Is the CCSD density matrix that of any state? 1,2-dithiete (C₂H₂S₂) with C1–C2 at 1.8 Å, (8e, 8o)

The model geometry is planar C2v, with these bond lengths in Å: C1–C2 1.35; C1–S2, C2–S1 1.76; S1–S2 2.12; C1–H1, C2–H2 1.08. Angle: H1–C1–C2 132°. From there C1–C2 is set to 1.8 Å, with the other exactly given coordinates fixed. H is the Coulomb Hamiltonian of 8 electrons in the 8 natural orbitals of a ¹A₁ CASSCF/6-31G solution, with 19 inner orbitals (8 a₁, 2 a₂, 2 b₁, 7 b₂) kept full. This finite model is defined by its integrals in double precision, and its lower bounds say nothing about the continuum.

Orbitals (C2v labels; main atomic weights):
1 (a₁): σ(C–H); H 1s 41%, C 2p 30%
2 (b₂): σ(C–H); H 1s 41%, C 2p 33%
3 (a₁): σ(C1–C2); C 2p 77%, C 2s 20%
4 (b₁): π(C1–C2); C 2p 96%
5 (a₂): π*(C1–C2); C 2p 90%, S 3p 10%
6 (b₂): σ*(C1–C2); C 2p 65%, C 2s 32%
7 (a₁): σ*(C–H); H 1s 56%, C 2p 21%
8 (b₂): σ*(C–H); H 1s 56%, C 2p 30%

The determinant Φ with occupations |22220000⟩ lies at −871.6096 hartree. E is H's lowest singlet eigenvalue, in millihartree (mEh) from there, and −E will be called the correlation energy. Which positivity conditions do the CCSD moments break, and does that take the CCSD energy below E?

Energy bounds are rounded outwards (lower ones down, upper ones up), and the Hartree–Fock, MP2, CCSD and CCSD(T) energies towards E. The bounds' gaps, and the percentages that follow, come from the printed numbers.

⟨H⟩ is linear in the one- and two-electron density matrices (the moments), so its minimum under conditions that every state obeys is a lower bound, here certified in interval arithmetic. The minimizing moments are called the optimum. With annihilators a, occupations n = a†a and their total N, ⟨B†B⟩ ≥ 0 for any linear combination B of monomials aa (D), a†a† (Q) or a†a (G). For aaa (T1) or a†aa (T2), the three-electron terms cancel in ⟨B†B + BB†⟩ ≥ 0. The moments are spin-invariant, and obey the sum rules ⟨X(N − 8)⟩ = ⟨XS_z⟩ = 0 for X = 1 or a†a.

Full CI (480 ¹A₁ functions) gives a state Ψ with the leading weights |22220000⟩ 0.846, |22202000⟩ 0.087, |22111100⟩ 0.024, |22020200⟩ 0.013, |11220011⟩ 0.0059, |22002200⟩ 0.0041. Ψ proves E ≤ −146.266 and is numerically exact, so a lower bound's gap to that is its own slack. MP2, CCSD (iterated from the CISD amplitudes) and CCSD(T) are floating-point values for the same H, on the restricted Hartree–Fock solution that Φ relaxes to. Its HOMO–LUMO gap is 0.41 hartree. In mEh from Φ, it lies at −0.082, MP2 at −116.991, CCSD at −144.157 and CCSD(T) at −144.556.

The CCSD moments are symmetrized matrix elements between its left (Λ) and right states. They obey the sum rules and give its energy, but since the two states differ, squares need not be positive. Like the optima, they are uncertified. In this selection, n with no arrow counts both spins, and S is an orbital's spin.
rounded mean of | Ψ | CCSD | DQG+T1+T2 | DQG
n₁ | 1.980 | 1.980 | 1.980 | 1.976
n₂ | 1.980 | 1.980 | 1.980 | 1.975
n₃ | 1.936 | 1.940 | 1.933 | 1.930
n₄ | 1.781 | 1.785 | 1.783 | 1.762
n₅ | 0.218 | 0.215 | 0.217 | 0.235
n₆ | 0.066 | 0.062 | 0.069 | 0.075
n₇ | 0.020 | 0.019 | 0.020 | 0.025
n₈ | 0.019 | 0.019 | 0.019 | 0.022
a†₅↑a†₅↓a₄↓a₄↑ | −0.284 | −0.284 | −0.283 | −0.292
a†₆↑a†₆↓a₃↓a₃↑ | −0.126 | −0.123 | −0.129 | −0.138
a†₇↑a†₇↓a₁↓a₁↑ | −0.043 | −0.043 | −0.043 | −0.046
S₅·S₆ | −0.016 | −0.017 | −0.016 | −0.018
S₃·S₄ | −0.015 | −0.017 | −0.016 | −0.019

An eigenvalue is the least value of a condition's mean square over B with coefficients of norm 1. For the CCSD moments:
condition | eigenvalue | its operator B
D | −0.00081 | 0.72 a₅↓a₅↑ − 0.64 a₆↓a₆↑ + 0.22 a₄↓a₄↑ + …
Q | −0.00083 | 0.74 a†₃↑a†₃↓ − 0.62 a†₄↑a†₄↓ − 0.19 a†₅↑a†₅↓ + …
G | −0.00070 | 0.57 a†₃↑a₆↑ + 0.57 a†₃↓a₆↓ + 0.34 a†₄↑a₅↑ + 0.34 a†₄↓a₅↓ − 0.16 a†₁↑a₈↑ + …
T1 | −0.00014 | 0.61 a₅↓a₅↑a₃↑ + 0.52 a₆↑a₅↓a₄↑ − 0.32 a₆↓a₆↑a₃↑ − 0.29 a₆↑a₅↑a₄↓ − 0.23 a₆↓a₅↑a₄↑ + …
T2 | −0.0021 | 0.47 n₅↓a₄↑ + 0.44 n₅↑a₄↑ − 0.40 a†₄↓a₅↓a₅↑ − 0.30 n₄↓a₄↑ − 0.28 a†₆↑a₅↑a₃↑ + …

CCSD violates D, for example on orbitals 4 [π(C1–C2)] and 5 [π*(C1–C2)]. Take B₁ = a₄↓a₄↑ and B₂ = a₅↓a₅↑.
rounded mean of | Ψ | CCSD
B₁†B₁ = n₄↑n₄↓ | 0.87541 | 0.87701
B₂†B₂ = n₅↑n₅↓ | 0.09368 | 0.09197
B₁†B₂ = a†₄↑a†₄↓a₅↓a₅↑ | −0.28416 | −0.28447
In the last column the cross term's size exceeds the Cauchy–Schwarz limit √(0.87701×0.09197) = 0.28400. For B = B₁ + 3B₂, ⟨B†B⟩ = 0.87701 + 9×0.09197 − 6×0.28447 = −0.00208, against 0.01357 in Ψ.

CCSD violates Q, for example on orbitals 3 [σ(C1–C2)], 4 [π(C1–C2)] and 5 [π*(C1–C2)]. Take B₁ = a†₅↑a†₅↓, B₂ = a†₄↑a†₄↓ and B₃ = a†₃↑a†₃↓.
rounded mean of | Ψ | CCSD
B₁†B₁ = (1−n₅↑)(1−n₅↓) = 1 − n₅↑ − n₅↓ + n₅↑n₅↓ | 0.87571 | 0.87733
B₂†B₂ = (1−n₄↑)(1−n₄↓) = 1 − n₄↑ − n₄↓ + n₄↑n₄↓ | 0.09399 | 0.09229
B₃†B₃ = (1−n₃↑)(1−n₃↓) = 1 − n₃↑ − n₃↓ + n₃↑n₃↓ | 0.01796 | 0.01579
B₁†B₂ = a₅↓a₅↑a†₄↑a†₄↓ = a†₄↑a†₄↓a₅↓a₅↑ | −0.28416 | −0.28447
B₁†B₃ = a₅↓a₅↑a†₃↑a†₃↓ = a†₃↑a†₃↓a₅↓a₅↑ | −0.01319 | −0.01224
B₂†B₃ = a₄↓a₄↑a†₃↑a†₃↓ = a†₃↑a†₃↓a₄↓a₄↑ | 0.00682 | 0.00711
For B = 2B₁ + 6B₂ − B₃, the last column gives ⟨B†B⟩ = 4×0.87733 + 36×0.09229 + 0.01579 − 24×0.28447 + 4×0.01224 − 12×0.00711 = −0.01609, against 0.05552 in Ψ.

CCSD violates G, for example on orbitals 3 [σ(C1–C2)], 4 [π(C1–C2)], 5 [π*(C1–C2)] and 6 [σ*(C1–C2)]. Take B₁ = a†₆↑a₃↓, B₂ = a†₄↑a₅↓ and B₃ = a†₃↑a₆↓.
rounded mean of | Ψ | CCSD
B₁†B₁ = n₃↓(1−n₆↑) = n₃↓ − n₃↓n₆↑ | 0.95573 | 0.95868
B₂†B₂ = (1−n₄↑)n₅↓ = n₅↓ − n₄↑n₅↓ | 0.09790 | 0.09689
B₃†B₃ = (1−n₃↑)n₆↓ = n₆↓ − n₃↑n₆↓ | 0.02102 | 0.01946
B₁†B₂ = a†₃↓a₆↑a†₄↑a₅↓ = −a†₃↓a†₄↑a₆↑a₅↓ | −0.05677 | −0.05943
B₁†B₃ = a†₃↓a₆↑a†₃↑a₆↓ = −a†₃↑a†₃↓a₆↓a₆↑ | 0.12594 | 0.12316
B₂†B₃ = a†₅↓a₄↑a†₃↑a₆↓ = −a†₃↑a†₅↓a₆↓a₄↑ | −0.02400 | −0.02696
For B = B₁ − 2B₂ − 9B₃, the last column gives ⟨B†B⟩ = 0.95868 + 4×0.09689 + 81×0.01946 + 4×0.05943 − 18×0.12316 − 36×0.02696 = −0.02722, against 0.14611 in Ψ.

The lower bounds L are:
conditions | L | gap over −E | seconds
DQ | −1558.999 | 966% | 0.07
DQG | −161.053 | 10% | 0.1
DQG+T1 | −150.277 | 2.7% | 0.3
DQG+T1+T2 | −147.107 | 0.57% | 1.6
Each comes with an identity ⟨H⟩ − L = a sum of squares, which holds for any moments that obey the sum rules. Split by condition, the certificates found give, in mEh:
certificate | moments | D | Q | G | T1 | T2 | rounding | ⟨H⟩ − L
DQ | Ψ | 719.367 | 693.365 | – | – | – | 0.001 | 1412.733
DQ | CCSD | 720.992 | 693.849 | – | – | – | 0.001 | 1414.842
DQG | Ψ | 1.314 | 2.014 | 11.459 | – | – | 0.000 | 14.787
DQG | CCSD | 1.238 | 1.859 | 13.799 | – | – | 0.000 | 16.896
DQG+T1 | Ψ | 0.110 | 0.446 | 1.632 | 1.823 | – | 0.000 | 4.011
DQG+T1 | CCSD | 0.004 | −0.175 | 4.548 | 1.743 | – | 0.000 | 6.120
DQG+T1+T2 | Ψ | 0.005 | 0.007 | 0.388 | 0.014 | 0.427 | 0.000 | 0.841
DQG+T1+T2 | CCSD | 0.005 | −0.002 | 1.788 | 0.019 | 1.140 | 0.000 | 2.950

CCSD is at least 2.109 mEh above E (about 1.4% of −E), although no state has its moments. CCSD(T) is at least 1.710 mEh above E (about 1.2% of −E). MP2 is at least 29.275 mEh above E (about 20% of −E).